Raising a lower bound with many small moment matrices: one C–N π bond and one lone pair of aminocarbene with its N–C–H3 angle at 160°

Aminocarbene (CH₃N, SMILES [CH]N), with its N–C–H3 angle set to 160°. Bond lengths in Å: C–N 1.29. We keep 4 electrons in 3 localized RHF/def2-SVP orbitals, and freeze the other 12. Filled in the mean field: 1 = π(C–N), 2 = sp(C). Empty: 3 = π*(C–N).

Let a_p and b_p remove an up and a down electron from orbital p, and E_pq = a_p†a_q + b_p†b_q. Then H = Σ h_pq E_pq + ½ Σ (pq|rs) (E_pq E_rs − δ_qr E_ps) is defined by these rounded integrals, with h_pq = h_qp and (pq|rs) = (qp|rs) = (rs|pq). Any others are set to zero. That can drop small repulsion integrals, apart from their mean field, which we add to h. With that and the rounding, this H is only a model of the active space. Energies are in millihartree.
h11 = −1760, h22 = −1567, h33 = −1483, h13 = −33
(11|11) = 572, (11|22) = 356, (11|33) = 443, (22|22) = 561, (22|33) = 487, (33|33) = 559
(12|12) = 8, (13|13) = 102, (23|23) = 31
(11|13) = −95, (22|13) = 71, (33|13) = 50
(12|23) = 14

E₀ is the lowest energy of this finite-basis H for 4 electrons with total spin 0. ⟨H⟩ is linear in the moments γ_pq = ⟨E_pq⟩ and Γ(pq|rs) = ⟨E_pq E_rs⟩ − δ_qr γ_ps, the spin-free one- and two-electron reduced density matrices (RDMs). As H is real, we can take the state to be real, with γ_pq = γ_qp and Γ(pq|rs) = Γ(rs|pq) = Γ(qp|sr). Minimizing ⟨H⟩ over all values of the moments that meet a chosen set of necessary conditions is a semidefinite program, and gives a lower bound (the variational 2-RDM method, or bootstrap).

Our operators are the excitations E_pq, the triplet excitations M_pq = √6 b_p†a_q, the singlet pairs S_pq = b_q a_p + b_p a_q, the triplet pairs T_pq = √6 a_q a_p, the hole pairs S† and T†, and c_p = √2 a_p and c†. The square roots only clear fractions. Averaging a state over all directions of its spin leaves γ and Γ unchanged, so we always do so, for trial states too. Then γ and Γ determine the averages of our operators' products. Normal ordering gives
⟨E_pq†E_rs⟩ = δ_pr γ_qs + Γ(qp|rs)
⟨M_pq†M_rs⟩ = 3δ_pr γ_qs − Γ(qp|rs) − 2Γ(qs|rp)
⟨S_pq†S_rs⟩ = Γ(pr|qs) + Γ(ps|qr)
For holes, add 2δ_pq w_rs + 2δ_rs w_pq − δ_ps w_rq − δ_rq w_ps to each Γ(pq|rs), where w = δ − γ.

The N-representability conditions that we impose are:
- Sum rules, two for the number of electrons and one for the total spin: R = Σ γ_pp − 4, R_pq = Σ_r Γ(pq|rr) − 3γ_pq and V_pq = Σ_r Γ(pr|rq) are zero.
- Box bounds: 0 ≤ γ_pp ≤ 2, 0 ≤ Γ(pp|qq) ≤ 4, and any other γ is within ±1 and Γ within ±2.
- ⟨A†A⟩ ≥ 0 for each single operator A above.
- The square O†O has ⟨O†O⟩ ≥ 0 for every real combination O of the operators in a chosen basis, so that their moment matrix ⟨A†B⟩ is positive semidefinite. It has a block for each type of operator, and the constant 1 counts as type E. Complete blocks give the P (S, T), Q (S†, T†) and G (E, M) conditions. With only two holes, Q alone would already be exact.

This H is small enough to diagonalize, so we do that first. To make a trial state, we take the main kets of the exact lowest state, and optimize and round their amplitudes. This trial state, which we don't normalize, gives an upper bound. In its kets, pq creates the singlet pair a_p†b_q† + a_q†b_p†, and pp creates a_p†b_p†.
ψ = 200|11 22⟩ − 21|22 33⟩ − 17|11 33⟩ + 6|13 22⟩
Its energy is U ≈ −4126.491, and its correlation energy, counted from its first ket, is 13.5. The orbitals hold 1.98, 1.99 and 0.04 electrons, each rounded separately. By the gap we mean U minus the lower bound, and by a gain or loss a rise or fall of the lower bound. We also solve with complete blocks beforehand, and use that bound and E₀ to judge our progress and decide when to stop.

We start with an empty basis. The bound is then −5271.

Small matrices are cheaper than large ones, so instead of enlarging that basis we now choose small sets of operators of one type, and require each set's own moment matrix to be positive semidefinite. Sets may overlap. A step can start a new set, extend one, or merge two, and its cost is the number of new entries below the diagonal. At each step we look for moves that would rule out the current minimizer, and shortlist them by cheap estimates that use ψ. We try each candidate by solving again, and keep the one that gains most for its cost. Those that we show or work through are picked afterwards: the best of each sort of move, and a random sample of the others. Choices are made before rounding, and ties or very near ties are broken arbitrarily. Gains, losses and computed bounds follow from the rounded gaps, so a very small gain or loss shows as zero. Moments, matrix entries, weights and other diagnostics are each rounded from unrounded values, so they can disagree in the last digits, or show as zero when small. Numbers are computed in floating point unless they are called proved. Proved bounds are rounded outwards, and the windows between them come from the printed numbers, as do percentages. By the minimizer we mean the optimal moments, taken near their analytic centre if they aren't unique.

The dual solution is a certificate: it writes ⟨H⟩ as the bound plus nonnegative terms, such as weighted squares. A term's slack is its value in ψ, so the slacks add up to the gap and show where the bound, or ψ, falls short. In a tight certificate, an operator's square can therefore have a large weight only if the operator nearly annihilates ψ. A certificate's split into squares isn't unique, so squares that we quote in different places can come from different splits.

Step 1. The gap is 1145. We try 22 candidates, and show 6.
Terms with most slack, taking at most one from each block: 240(2 − Γ(11|13)) has 466; 120(2 + Γ(13|22)) has 253; 102(2 + Γ(13|13)) has 183.
The off-diagonal moments that lower the minimizer's energy most, relative to ψ, are Γ(11|13) = 2 (0.06 in ψ; coefficient −190 in ⟨H⟩, counting every term with this moment), Γ(13|22) = −2 (0.11 in ψ; coefficient 142 in ⟨H⟩) and Γ(13|33) = −2 (−0.01 in ψ; coefficient 100 in ⟨H⟩).
candidate | a violated O | ⟨O†O⟩ | in ψ | cost | gain
start {E13, E22} | E13 + 0.4 E22 | −1.0 | 0.74 | 1 | 182
start {M11, M13} | M11 + M13 | −16 | <0.1 | 1 | 680
start {M12, M32} | M12 − 0.5 M32 | −2.5 | 1.7 | 1 | 208
start {S11, S33} | S33 + 0.6 S11 | −3.4 | 1.0 | 1 | 173
start {S12, S23} | S23 + 0.6 S12 | −1.7 | 0.79 | 1 | 153
start {S13†, S22†} | S13† + S22† | −8.0 | 0.05 | 1 | 56
We start {M11, M13}.

Step 2. The gap is 465. We try 21 candidates, and show 8.
Terms with most slack: 102(2 + Γ(13|13)) has 183; 42(2 + Γ(12|23)) has 83.
The minimizer has Γ(13|13) = −2 (−0.21 in ψ; coefficient 102 in ⟨H⟩), γ11 = 2, γ33 = 0, Γ(11|11) = 2 and Γ(33|33) = 0. For O = S11† + 0.6 S33†,
⟨O†O⟩ = [4 − 4γ11 + 2Γ(11|11)] + 0.36[4 − 4γ33 + 2Γ(33|33)] + 2.4Γ(13|13) = 0.00 + 1.44 − 4.80 = −3.36, against 1.0 in ψ.
candidate | a violated O | ⟨O†O⟩ | in ψ | cost | gain
add M22 to {M11, M13} | M13 − M22 | −12 | 0.1 | 2 | 140
add M31 to {M11, M13} | M13 − 0.6 M31 | −5.0 | 1.4 | 2 | 192
start {M12, M32} | M12 − 0.6 M32 | −5.0 | 2.4 | 1 | 69
start {M13, M22} | M13 − M22 | −12 | 0.1 | 1 | 140
start {M13, M33} | M13 + M33 | −12 | 0.1 | 1 | 140
start {S11, S22, S33} | S33 + 0.7 S11 + 0.7 S22 | −11 | 2.9 | 3 | 224
start {S11, S33} | S33 + 0.6 S11 | −3.4 | 1.0 | 1 | 158
start {S11†, S33†} | S11† + 0.6 S33† | −3.4 | 1.0 | 1 | 193
We start {S11†, S33†}.

Step 3. The gap is 271.7. We try 21 candidates, and show 7.
Terms with most slack: 47(2 + Γ(12|23)) has 91; 31(2 + Γ(23|23)) has 57.
candidate | a violated O | ⟨O†O⟩ | in ψ | cost | gain
add M22 to {M11, M13} | M13 − M22 | −12 | 0.1 | 2 | 139.2
start {E12, E21, E23} | E12 + E21 + E23 | −12 | 0.1 | 3 | 211.1
start {M13, M22} | M13 − M22 | −12 | 0.1 | 1 | 139.2
start {M21, M23} | M21 − M23 | −12 | 0.1 | 1 | 140.0
start {M22, M31} | M22 − 0.6 M31 | −5.1 | 2.1 | 1 | 122.3
start {M23, M32} | M23 − 0.6 M32 | −5.1 | 1.6 | 1 | 58.0
start {S12, S23} | S23 + 0.8 S12 | −5.1 | 1.4 | 1 | 94.1
We start {M21, M23}.

Step 4. The gap is 131.7. We try 20 candidates, and show 4.
Slack in each block or other part of the certificate, leaving out any that rounds to zero: box bounds 129, single operators 1, M 2.
Off the diagonal, the energy is lowered most by Γ(23|23) = −2 (−0.17 in ψ; coefficient 31 in ⟨H⟩), Γ(12|32) = −2 (0.00 in ψ; coefficient 28 in ⟨H⟩), Γ(12|12) = −2 (0.02 in ψ; coefficient 8 in ⟨H⟩) and Γ(13|22) = 0.00 (0.11 in ψ; coefficient 142 in ⟨H⟩).
The minimizer has Γ(12|32) = −2 (0.00 in ψ; coefficient 28 in ⟨H⟩), γ11 = 1.97, γ22 = 2.00, Γ(11|22) = 3.94, Γ(12|21) = −1.97, Γ(22|33) = 0.05 and Γ(23|32) = −0.03. For O = M21 − 0.6 M32,
⟨O†O⟩ = [3γ11 − 2Γ(11|22) − Γ(12|21)] + 0.36[3γ22 − 2Γ(22|33) − Γ(23|32)] + 3.6Γ(12|32) = 0.00 + 2.13 − 7.20 = −5.07, against 2.2 in ψ.
candidate | a violated O | ⟨O†O⟩ | in ψ | cost | gain
add M32 to {M21, M23} | M21 − 0.6 M32 | −5.1 | 2.2 | 2 | 101.6
start {E12, E21, E23} | E12 + 0.7 E21 + 0.7 E23 | −5.6 | 0.07 | 3 | 71.7
start {M21, M32} | M21 − 0.6 M32 | −5.1 | 2.2 | 1 | 52.1
start {S22†, S33†} | S22† + 0.6 S33† | −3.4 | 1.0 | 1 | 57.2
We start {S22†, S33†}.

Step 5. The gap is 74.5. We try 18 candidates, and show 6.
Terms with most slack: 28(2 + Γ(12|32)) has 56; 8.0(2 + Γ(12|12)) has 16.
candidate | a violated O | ⟨O†O⟩ | in ψ | cost | gain
merge {S11†, S33†} and {S22†, S33†} | S11† + S22† | −7.9 | 0.14 | 1 | 16.3
add M12 to {M21, M23} | M12 − M21 | −12 | 0.2 | 2 | 70.7
start {E12, E21, E23} | E12 + 0.7 E21 + 0.7 E23 | −5.6 | 0.07 | 3 | 71.2
start {E12, E21, E32} | E21 + 0.8 E12 + 0.5 E32 | −4.7 | 0.51 | 3 | 59.5
start {S11†, S13†, S22†} | S22† + 0.7 S11† + 0.7 S13† | −11 | 0.1 | 3 | 71.7
start {S13†, S22†} | S13† + S22† | −7.9 | 0.05 | 1 | 55.9
We start {S13†, S22†}.

Step 6. The gap is 18.55. We try 18 candidates, and show 6.
Terms with most slack: 8.0(2 + Γ(12|12)) has 16.1.
The minimizer has Γ(12|12) = −2 (0.02 in ψ; coefficient 8 in ⟨H⟩), γ11 = 1.97, γ22 = 1.95, Γ(11|11) = 1.97 and Γ(22|22) = 1.95. For O = S11† + S22†,
⟨O†O⟩ = [4 − 4γ11 + 2Γ(11|11)] + [4 − 4γ22 + 2Γ(22|22)] + 4Γ(12|12) = 0.06 + 0.10 − 8.00 = −7.84, against 0.14 in ψ.
candidate | a violated O | ⟨O†O⟩ | in ψ | cost | gain
merge {S11†, S33†} and {S22†, S33†} | S11† + S22† | −7.8 | 0.14 | 1 | 16.26
add M32 to {M21, M23} | M23 − 0.6 M21 − 0.2 M32 | −0.10 | 0.090 | 2 | 1.49
add S22† to {S11†, S33†} | S11† + S22† | −7.8 | 0.14 | 2 | 16.26
add S11† to {S13†, S22†} | S11† + S22† | −7.8 | 0.14 | 2 | 15.79
start {S11†, S13†} | S13† − 0.4 S11† | −0.0059 | 0.00056 | 1 | 0.06
start {S11†, S22†} | S11† + S22† | −7.8 | 0.14 | 1 | 15.73
We merge {S11†, S33†} and {S22†, S33†}.

Step 7. The gap is 2.287. We try 18 candidates, and show 8.
Terms with most slack: the square of M21 − 0.97 M23 with weight 12 has 1.0; the square of S22† + 0.28 S11† + 0.18 S33† with weight 49 has 0.9; the square of S13† + 0.13 S22† with weight 53 has 0.35.
The minimizer has γ13 = 0.00 (0.05 in ψ; coefficient −66 in ⟨H⟩). For A = E21, B = E12 and C = E23,
⟨A†A⟩ = γ11 + Γ(12|21) = 0.050
⟨A†B⟩ = Γ(12|12) = 0.032, ⟨B†B⟩ = γ22 + Γ(12|21) = 0.029
⟨A†C⟩ = γ13 + Γ(12|23) = −0.046, ⟨B†C⟩ = Γ(12|32) = −0.006, ⟨C†C⟩ = γ33 + Γ(23|32) = 0.047
So O = A − 0.7B + 0.7C has ⟨O†O⟩ = −0.016, against 0.0032 in ψ.
candidate | a violated O | ⟨O†O⟩ | in ψ | cost | gain
merge {S13†, S22†} and {S11†, S22†, S33†} | S11† − S13† + 0.1 S33† | −0.048 | 0.0025 | 2 | 0.554
add M22 to {M11, M13} | M22 − 0.8 M13 | −0.16 | 0.042 | 2 | 1.198
add M31 to {M11, M13} | M11 + M13 − 0.1 M31 | −0.029 | 0.0037 | 2 | 0.000
add M12 to {M21, M23} | M21 + 0.9 M12 − 0.8 M23 | −0.14 | 0.054 | 2 | 1.510
start {E12, E21, E23} | E21 − 0.7 E12 + 0.7 E23 | −0.016 | 0.0032 | 3 | 0.352
start {M13, M33} | M33 + 0.7 M13 | −0.11 | 0.063 | 1 | 0.710
start {S13, S22, S33} | S13 − 0.9 S33 − 0.1 S22 | −0.030 | 0.076 | 3 | 0.076
start {S12†, S23†} | S12† + S23† | −0.18 | 0 | 1 | 1.927
We start {S12†, S23†}.

Step 8. The gap is 0.360. We try 11 candidates, and show 7.
Terms with most slack: the square of S13† + 0.18 S22† with weight 39 has 0.31.
The minimizer has γ13 = 0.00 (0.05 in ψ; coefficient −66 in ⟨H⟩). For A = S13† and B = S11†,
⟨A†A⟩ = 2 − γ11 − γ33 + Γ(11|33) + Γ(13|31) = 0.0010
⟨A†B⟩ = −2γ13 + 2Γ(11|13) = 0.017, ⟨B†B⟩ = 4 − 4γ11 + 2Γ(11|11) = 0.046
So O = A − 0.3B has ⟨O†O⟩ = −0.0051, against 0.00001 in ψ.
candidate | a violated O | ⟨O†O⟩ | in ψ | cost | gain
merge {S13†, S22†} and {S11†, S22†, S33†} | S11† − S13† + 0.1 S33† | −0.030 | 0.0025 | 2 | 0.354
add M33 to {M11, M13} | M33 − 0.3 M13 | −0.0056 | 0.00001 | 2 | 0.054
add S11† to {S13†, S22†} | S13† − 0.7 S11† + 0.7 S22† | −0.031 | 0.0010 | 2 | 0.354
add S13† to {S11†, S22†, S33†} | S13† − 0.7 S11† + 0.7 S22† | −0.031 | 0.0010 | 3 | 0.354
start {M13, M31, M33} | M33 − 0.9 M13 + 0.1 M31 | −0.031 | 0.0074 | 3 | 0.052
start {M13, M33} | M33 − 0.3 M13 | −0.0056 | 0.00001 | 1 | 0.052
start {S11†, S13†} | S13† − 0.3 S11† | −0.0051 | 0.00001 | 1 | 0.054
We merge {S13†, S22†} and {S11†, S22†, S33†}.

We stop here, because little is left to gain in this way. We end with 4 sets and 9 entries, for which the bound is −4126.497 and the gap is 0.006:
set | loss if removed
M11, M13 | 0.000
M21, M23 | 0.000
S12†, S23† | 1.727
S11†, S13†, S22†, S33† | 325
Merging all the sets of each type would take 21 entries and leave a gap of 0.006.

Completing every block, which gives all of P, Q and G, would leave a gap of 0.006. Adding the T1 and T2 conditions as well, ⟨O†O + OO†⟩ ≥ 0 for every cubic O, would leave 0.006.

For a proof in whole numbers, we take the conditions that we chose, and leave out operators or split blocks wherever that loses little. We then search for whole numbers near their sum-of-squares certificate for 40⟨H⟩, by lattice reduction and simulated annealing, having found nothing good enough for 20⟨H⟩. Each Gram matrix Z below is given by its lower triangle. It is positive semidefinite, since in Gaussian elimination every pivot is positive, and so Σ Z_AB ⟨A†B⟩ ≥ 0.

S12†: 9670
S23†: 700 2690
Pivots: 9670, 2639

S11†: 10325
S13†: −2900 10050
S22†: 80 280 3395
S33†: 1020 0 310 135
Pivots: 10325, 9235, 3384, 0.03

Sum rules: −16205 R − 2275 R11 + 4280 R13 + 6845 R22 + 9945 R33 − 6935 V11 − 280 V13 − 2415 V22 + 965 V33
Subtract the averages of all these from 40⟨H⟩. For example, these coefficients of 40⟨H⟩ split as follows:
Γ(11|13): −7600 = −11600 (S†) + 4000 (sum rules)
Γ(12|21): 320 = 9670 (S†) − 9350 (sum rules)
Γ(13|13): 4080 = 4080 (S†)
Γ(13|22): 5680 = 1400 (S†) + 4280 (sum rules)
Γ(23|23): 1240 = 1240 (S†)
Every moment cancels, and the remainder is −165060.
So E₀ ≥ −165060/40. The computed bound was −4126.497, so this shorter proof gives up 0.003.

With the trial state, we have proved −4126.500 ≤ E₀ ≤ −4126.490, a window of 0.010, or 0.074% of ψ's correlation energy. Our earlier diagonalization gave E₀ ≈ −4126.497, so the lower bound is off by 0.003 and the upper by 0.007.